Building a superpotential for a potential that changes its power in four dimensions, one function at a time

In the continuum in four dimensions, H = −∇² + V(r) (ħ = 1, mass ½), with V(r) = 30√(1 + r). Bound the lowest level E with ℓ = 0 and with ℓ = 2 by factorizing H. Errors are relative to the kinetic energy.

Bounds are rounded outwards (lower ones down, upper ones up). Errors come from the printed numbers, unless stated otherwise.

For ℓ = 0 and any φ(r), let A = d/dr − 3/(2r) + φ. On reduced radial functions H = A†A + L, where L = V + φ′ + 3φ/r − φ², so E ≥ inf L (Barta), as A†A ≥ 0. If the solution of Au = 0 has a finite norm and energy, it gives the upper bound ⟨L⟩. Maximizing inf L is a convex problem. Of 27 candidate terms, each step adds the one that does best and can be rounded and proved in interval arithmetic, with near ties going to the shorter formula. A few of the others, picked by rank, are compared with it, using unrounded and uncertified optima. The tables give each step's bounds, L at a few radii, and the time to round and prove the lower bound. Errors are measured from the middle of the node count's interval.

1. Alone, r e^(−0.5r) leaves an error of 6.8%. Using r/√(1 + r²) instead would make it 2.9 times as large, and using r/(1 + r²) instead would make it 3.9 times as large. With φ = 3.8r e^(−0.5r), L = 30√(1 + r) + 15.2e^(−0.5r) − 1.9r e^(−0.5r) − 14.44r²e^(−r) ≥ 45.18, tightest at r ≈ 0 and 0.98.
2. Adding 1/r removes 9.5% of the error. That gain would be 103% as large with r e^(−25r²) (a longer formula, which leaves nearly the same error), 97% with r/(1 + r²) and 85% with r e^(−5r). With φ = 3.7r e^(−0.5r) + 0.0003/r, L = 0.00059991/r² + 30√(1 + r) + 14.79778e^(−0.5r) − 1.85r e^(−0.5r) − 13.69r²e^(−r) ≥ 45.21, tightest at r ≈ 0.90.
3. Adding r e^(−r²) removes 70% of the error. That gain would be 97% as large with r/√(4 + r²), 46% with e^(−0.5r) and 33% with 1/√r. With φ = 4.1r e^(−0.5r) + 0.02/r − 0.51r e^(−r²), L = 0.0396/r² + 30√(1 + r) + 16.236e^(−0.5r) − 2.05r e^(−0.5r) − 16.81r²e^(−r) − 2.0196e^(−r²) + 1.02r²e^(−r²) + 4.182r²e^(−r(0.5 + r)) − 0.2601r²e^(−2r²) ≥ 45.41, tightest at r ≈ 0.44 and 1.1.
4. Adding r e^(−0.25r²) removes 61% of the error. That gain would be 54% as large with r/(4 + r²). The term 1/r drops out. With φ = 5.6r e^(−0.5r) − 0.63r e^(−r²) − 1.053r e^(−0.25r²), φ′ = 2.8(2 − r)e^(−0.5r) + 0.63(2r² − 1)e^(−r²) + 0.5265(r² − 2)e^(−0.25r²) and L ≥ 45.463, tightest at r ≈ 0.59 and 1.3.
5. Adding r/√(0.25 + r²) removes 88% of the error. That gain would be 91% as large with r e^(−4r²). With φ = 7.8r e^(−0.5r) − 0.37r e^(−r²) − 2.1716r e^(−0.25r²) − 0.6154r/√(0.25 + r²), φ′ = 3.9(2 − r)e^(−0.5r) + 0.37(2r² − 1)e^(−r²) + 1.0858(r² − 2)e^(−0.25r²) − 1.2308/(1 + 4r²)^(3/2) and L ≥ 45.4926, tightest at r ≈ 0.39, 0.80 and 1.4.

A validated node count gives 45.49678 < E < 45.49679, with a kinetic energy near 4.66.
step | lower | error | upper | error | L(0.2) | L(0.52) | L(0.83) | L(1.2) | L(2) | time
1 | 45.18 | 6.8% | u ∉ L² | – | 45.80 | 45.62 | 45.24 | 45.32 | 48.34 | 10 ms
2 | 45.21 | 6.2% | u ∉ L² | – | 45.48 | 45.46 | 45.23 | 45.46 | 48.63 | 20 ms
3 | 45.41 | 1.9% | u ∉ L² | – | 45.857 | 45.421 | 45.438 | 45.426 | 47.486 | 40 ms
4 | 45.463 | 0.73% | u ∉ L² | – | 45.635 | 45.468 | 45.481 | 45.467 | 46.375 | 50 ms
5 | 45.4926 | 0.090% | u ∉ L² | – | 45.5596 | 45.4947 | 45.4927 | 45.4950 | 45.621 | 80 ms

Refitting without one term multiplies the final unrounded error by 33 (r e^(−0.5r)), 13 (r e^(−r²)), 17 (r e^(−0.25r²)) and 8.0 (r/√(0.25 + r²)). At step 5 the dual optimum (uncertified), the lowest-energy distribution that these terms can't rule out, puts probabilities 0.19, 0.61 and 0.20 at r ≈ 0.381, 0.828 and 1.46. Its ⟨r⟩ ≈ 0.869 and ⟨V⟩ ≈ 40.9 compare with the true 0.869 and 40.8.

For ℓ = 2, L = V + φ′ + 7φ/r − φ².

1. Alone, r/√(1 + r²) leaves an error of 9.0%. Using r e^(−0.5r) instead would make it 1.1 times as large, and using r/(4 + r²) instead would make it 1.3 times as large. With φ = 3r/√(1 + r²), L = 30√(1 + r) + 24/√(1 + r²) − 9r²/(1 + r²) − 3r²/(1 + r²)^(3/2) ≥ 53.3, tightest at r ≈ 1.4. Here u = r^(7/2) exp(−3√(1 + r²)).
2. Adding r e^(−0.25r²) removes 53% of the error. That gain would be 74% as large with r e^(−0.2r). With φ = 4.8r/√(1 + r²) − 1.54r e^(−0.25r²), L = 30√(1 + r) + 38.4/√(1 + r²) − 23.04r²/(1 + r²) − 4.8r²/(1 + r²)^(3/2) − 12.32e^(−0.25r²) + 0.77r²e^(−0.25r²) + 14.784r²e^(−0.25r²)/√(1 + r²) − 2.3716r²e^(−0.5r²) ≥ 53.63, tightest at r ≈ 1.3 and 3.2. Here u = r^(7/2) exp(−4.8√(1 + r²) − 3.08e^(−0.25r²)).
3. Adding r e^(−0.5r) removes 48% of the error. That gain would be 99% as large with r e^(−r²). With φ = −7r/√(1 + r²) − 4r e^(−0.25r²) + 16.84r e^(−0.5r), φ′ = −7/(1 + r²)^(3/2) + (2r² − 4)e^(−0.25r²) + 8.42(2 − r)e^(−0.5r) and L ≥ 53.77, tightest at r ≈ 1.2 and 2.1.

A validated node count gives 53.9225 < E < 53.9226, with a kinetic energy near 6.93.
step | lower | error | upper | error | L(0.6) | L(1) | L(1.4) | L(1.9) | L(3) | time
1 | 53.3 | 9.0% | 54.08 | 2.3% | 55.46 | 53.84 | 53.31 | 54.12 | 58.64 | 10 ms
2 | 53.63 | 4.2% | 53.933 | 0.15% | 56.14 | 54.07 | 53.64 | 53.98 | 53.67 | 30 ms
3 | 53.77 | 2.2% | u ∉ L² | – | 56.13 | 53.93 | 53.80 | 53.83 | 55.90 | 40 ms

At step 3 the dual optimum (uncertified), the lowest-energy distribution that these terms can't rule out, puts probabilities 0.7775, 0.2223 and 0.0002 at r ≈ 1.255, 2.112 and 10.77. Its ⟨r⟩ ≈ 1.45 and ⟨V⟩ ≈ 46.8 compare with the true 1.47 and 47.0.